Barta's bound for the XXZ model on a triangulated polyhedron with 15 vertices

For 15 spins 1/2, H = Σ (−SᵢˣSⱼˣ − SᵢʸSⱼʸ − 0.5 SᵢᶻSⱼᶻ) over 39 bonds: the path 1–2–…–15, 1–3, 1–9, 1–10, 2–4, 2–10, 3–7, 3–8, 3–9, 4–7, 4–10, 4–11, 5–7, 5–11, 6–11, 6–12, 7–12, 8–12, 8–14, 8–15, 9–13, 9–14, 10–13, 11–13, 12–15, 13–15. Bound the lowest energy E with total Sᶻ = 1/2, and the step from E to the lowest energy with Sᶻ = 3/2.

Bounds are rounded outwards (lower ones down, upper ones up) unless marked “about”, and the stars' minima are rounded down. Errors and the step's range come from the printed bounds.

Every exchange element is −1/2, though the graph has odd loops, so E ≥ min Hψ/ψ for any ψ > 0 on the 6435 configurations with 7 spins down. If a counts antiparallel bonds, ψ = 1 has Hψ/ψ = −4.875 − 0.25a. As a is at most 26 and averages 39×2×7×8/(15×14) = 104/5, −11.375 ≤ E ≤ −10.075.

Take ψ = tᵃ with t = 1.05. Exchanging an antiparallel bond's spins adds −½t^(the change in a) to the diagonal energy. The worst configuration at each a:
a | configurations | down spins of the worst | Hψ/ψ
26 | 177 | {2,4,5,8,9,12,13} | 1.625 − ½(4 + 22t⁻²) ≥ −10.353
24 | 1104 | {1,2,5,8,11,12,14} | 1.125 − ½(18 + 6t⁻²) ≥ −10.597
22 | 1953 | {2,6…10,12} | 0.625 − ½(9t² + 8 + 5t⁻²) ≥ −10.604
20 | 1782 | {1,6,8…12} | 0.125 − ½(2t⁴ + 10t² + 8) ≥ −10.604
18 | 885 | {1,3,5,6,8,9,14} | −0.375 − ½(2t⁶ + 4t⁴ + 8t² + 2 + 2t⁻²) ≥ −10.464
16 | 405 | {1,3,6,7,8,9,12} | −0.875 − ½(2t⁶ + 10t⁴ + 4t²) ≥ −10.498
14 | 93 | {1…5,7,8} | −1.375 − ½(3t⁶ + 4t⁴ + 6t² + 1) ≥ −9.624
12 | 36 | {1…7} | −1.875 − ½(4t⁶ + 6t⁴ + 2t²) ≥ −9.305
So E ≥ −10.604. Raising t worsens the row a = 22, and lowering it a = 24. Numerically, those values of a hold 35% and 25% of the true state's weight.

For comparison, a star of d bonds with Sᶻ = m has its lowest level at −Δ/4 − ½√((d+1)²/4 + (Δ² − 1)m²) if |m| ≤ (d − 1)/2, where Δ = −0.5 is the zz coupling. Its polarized states, at Δd/4, lie higher. H is half the sum of the stars of 4 and 6 bonds around every site, with the minima 0.125 − ½√(2.5² − 0.75×0.5²) and 0.125 − ½√(3.5² − 0.75×0.5²), so E ≥ ½(−6×1.107 − 9×1.612) = −10.575.

The eigenvector certifies −10.19174 ≤ E ≤ −10.19173. Barta's and Rayleigh's bounds, each optimized, with parameters counted after symmetry and errors relative to that upper end:
  tᵃ (1 parameter): −10.600 (4.0%) and −10.172 (0.19%)
  a factor per bond and site (7 parameters): −10.522 (3.2%) and −10.179 (0.12%)
  + pairs at distance 2 (14 parameters, 0.2 s): −10.252 (0.59%) and −10.19151 (0.0022%)
  + all pairs (15 parameters, 0.2 s): −10.228 (0.36%) and −10.19169 (<0.001%)
Rayleigh's best t is about 1.061, and at its unrounded value Barta's bound is about −10.9.

With 6 spins down, such functions give [−10.039, −10.00137]. So by them alone the step lies between −10.039 + 10.19169 = 0.15269 and −10.00137 + 10.228 = 0.22663. That sector's eigenvector certifies [−10.00143, −10.00142], and the two eigenvectors narrow the difference to [0.1903, 0.19032].